Ground-state phase diagram of the Ising model on the layered tetragonal lattice

The infinite layered tetragonal lattice consists of the integer points (x, y, z), with metric R² = 2x² + 2y² + 3z². Each site has a spin σ = ±1, and H = Σ J σᵢσⱼ + Σ Y σᵢσⱼσₖσₗ, counting each pair once, with couplings labelled by symmetry class. Y acts on every image of the square (0,0,0), (1,0,0), (0,1,0), (1,1,0) (1 per site).

class | R² | example | pairs per site
1 | 2 | (0,0,0) to (1,0,0) | 2
2 | 3 | (0,0,0) to (0,0,1) | 1
4 | 5 | (0,0,0) to (1,0,1) | 4

Bound the ground-state energy per site, E₀, for all real J₁, J₂, J₄ and Y.

With spatial averages C = ⟨σᵢσⱼ⟩ and U = ⟨σᵢσⱼσₖσₗ⟩, the energy per site is E = 2J₁C₁ + J₂C₂ + 4J₄C₄ + YU. An inequality that holds in every state of a small cluster can be averaged over all the cluster's symmetry images. That makes it a linear constraint on these moments in any configuration, periodic or not. Below, a, b, c, … are the values on a cluster's sites, in order, and brackets give the classes of their pairs.

On the right triangle a (0,0,0), b (1,0,0), c (0,0,1) [ab in class 1; ac in 2; bc in 4], ⟨(b+c−a)²⟩ = 3 − 2C₁ − 2C₂ + 2C₄ ≥ 1, as the sum is odd, so L₁ = 1 − C₁ − C₂ + C₄ ≥ 0.
On the sites of L₁, (a−b+c)² ≥ 1 gives L₂ = 1 − C₁ + C₂ − C₄ ≥ 0.
On the sites of L₁, (a+b−c)² ≥ 1 gives L₃ = 1 + C₁ − C₂ − C₄ ≥ 0.
On the sites of L₁, (a+b+c)² ≥ 1 gives L₄ = 1 + C₁ + C₂ + C₄ ≥ 0.
On the square a (0,0,0), b (1,0,0), c (0,1,0), d (1,1,0), add these lines, whose means follow the arrows:
  −(ab + ac + bd + cd) → −4C₁
  2abcd → 2U
Over 2⁴ states the least sum is −2, so L₅ = 1 − 2C₁ + U ≥ 0.
On the sites of L₅, add:
  ab + ac + bd + cd → 4C₁
  2abcd → 2U
Over 2⁴ states the least sum is −2, so L₆ = 1 + 2C₁ + U ≥ 0.
On a (0,0,0), b (1,0,0), c (0,1,0), d (1,1,0), e (0,0,1), f (1,0,1), add:
  −(ab + ef) → −2C₁
  −(ae + bf) → −2C₂
  af + be + ce + df → 4C₄
  abcd → U
Over 2⁶ states the least sum is −3, so L₇ = 3 − 2C₁ − 2C₂ + 4C₄ + U ≥ 0.
On the sites of L₇, add:
  −(ab + ef) → −2C₁
  ae + bf → 2C₂
  −(af + be + ce + df) → −4C₄
  abcd → U
Over 2⁶ states the least sum is −3, so L₈ = 3 − 2C₁ + 2C₂ − 4C₄ + U ≥ 0.
On the sites of L₇, add:
  ab + ef → 2C₁
  −(ae + bf) → −2C₂
  −(af + be + ce + df) → −4C₄
  abcd → U
Over 2⁶ states the least sum is −3, so L₉ = 3 + 2C₁ − 2C₂ − 4C₄ + U ≥ 0.
On the sites of L₇, add:
  ab + ef → 2C₁
  ae + bf → 2C₂
  af + be + ce + df → 4C₄
  abcd → U
Over 2⁶ states the least sum is −3, so L₁₀ = 3 + 2C₁ + 2C₂ + 4C₄ + U ≥ 0.

These, with the obvious 1 − U ≥ 0, enclose a polytope with 8 vertices. As E is linear, its least value at a vertex bounds E₀ from below.

vertex | k with Lₖ = 0 | C₁ | C₂ | C₄ | U | E
I | 1, 2, 3, 5, 8, 9 | 1 | 1 | 1 | 1 | 2J₁ + J₂ + 4J₄ + Y
II | 1, 2, 4, 5, 7, 10 | 1 | −1 | −1 | 1 | 2J₁ − J₂ − 4J₄ + Y
III | 1, 3, 4, 6, 7, 10 | −1 | 1 | −1 | 1 | J₂ + Y − 2J₁ − 4J₄
IV | 2, 3, 4, 6, 8, 9 | −1 | −1 | 1 | 1 | 4J₄ + Y − 2J₁ − J₂
V | 1, 3, 5, 6, 7, 9 | 0 | 1 | 0 | −1 | J₂ − Y
VI | 5, 6, 8, 9 | 0 | 0 | 1/2 | −1 | 2J₄ − Y
VII | 2, 4, 5, 6, 8, 10 | 0 | −1 | 0 | −1 | −J₂ − Y
VIII | 5, 6, 7, 10 | 0 | 0 | −1/2 | −1 | −2J₄ − Y

Periodic structures realize these:
I: σ = +1 everywhere.
II: σ = −1 only where z ≡ 0 mod 2 (2-site cell).
III: σ = −1 only where x + y ≡ 0 mod 2 (2-site cell).
IV: σ = −1 only where x + y + z ≡ 0 mod 2 (2-site cell).
V: σ = +1 only at (0,0,0), with periods (0,0,1), (2,0,0), (0,2,0) (4-site cell).
VI: σ = −1 only at (0,0,0), with periods (1,0,1), (1,0,−1), (0,2,0) (4-site cell).
VII: σ = −1 only where x − y + 2z ≡ 0, 1 mod 4 (4-site cell).
VIII: σ = −1 only at (0,0,0), (1,0,0), (0,1,0), (0,1,1), with periods (2,0,0), (0,2,0), (1,1,2) (8-site cell).

As all 8 are realized, the bound is always exact. A realized vertex is a ground state wherever no adjacent vertex (in brackets) is lower, for example:
VI: 2J₁ + J₂ + 2J₄ + 2Y ≥ 0 (I), 2J₄ + 2Y ≥ 2J₁ + J₂ (IV), J₂ ≥ 2J₄ (V), J₂ + 2J₄ ≤ 0 (VII).
VII: J₁ + J₂ + 2J₄ + Y ≥ 0 (I), J₁ + Y ≥ 2J₄ (II), J₂ + Y ≥ J₁ + 2J₄ (III), 2J₄ + Y ≥ J₁ (IV), J₂ + 2J₄ ≥ 0 (VI), J₂ ≥ 2J₄ (VIII).
VIII: 2J₁ + 2Y ≥ J₂ + 2J₄ (II), J₂ + 2Y ≥ 2J₁ + 2J₄ (III), J₂ + 2J₄ ≥ 0 (V), 2J₄ ≥ J₂ (VII).

The last table starts from the box in which each moment has its own range, and admits the Lₖ by cluster size. It counts the region's vertices and those that a structure realizes. The searches whose results were kept took 1 s.

inequalities | vertices | realized | relative volume
none | 16 | 4 | 5.33
up to 3 sites | 8 | 4 | 1.78
up to 4 sites | 8 | 6 | 1.11
up to 6 sites | 8 | 8 | 1.00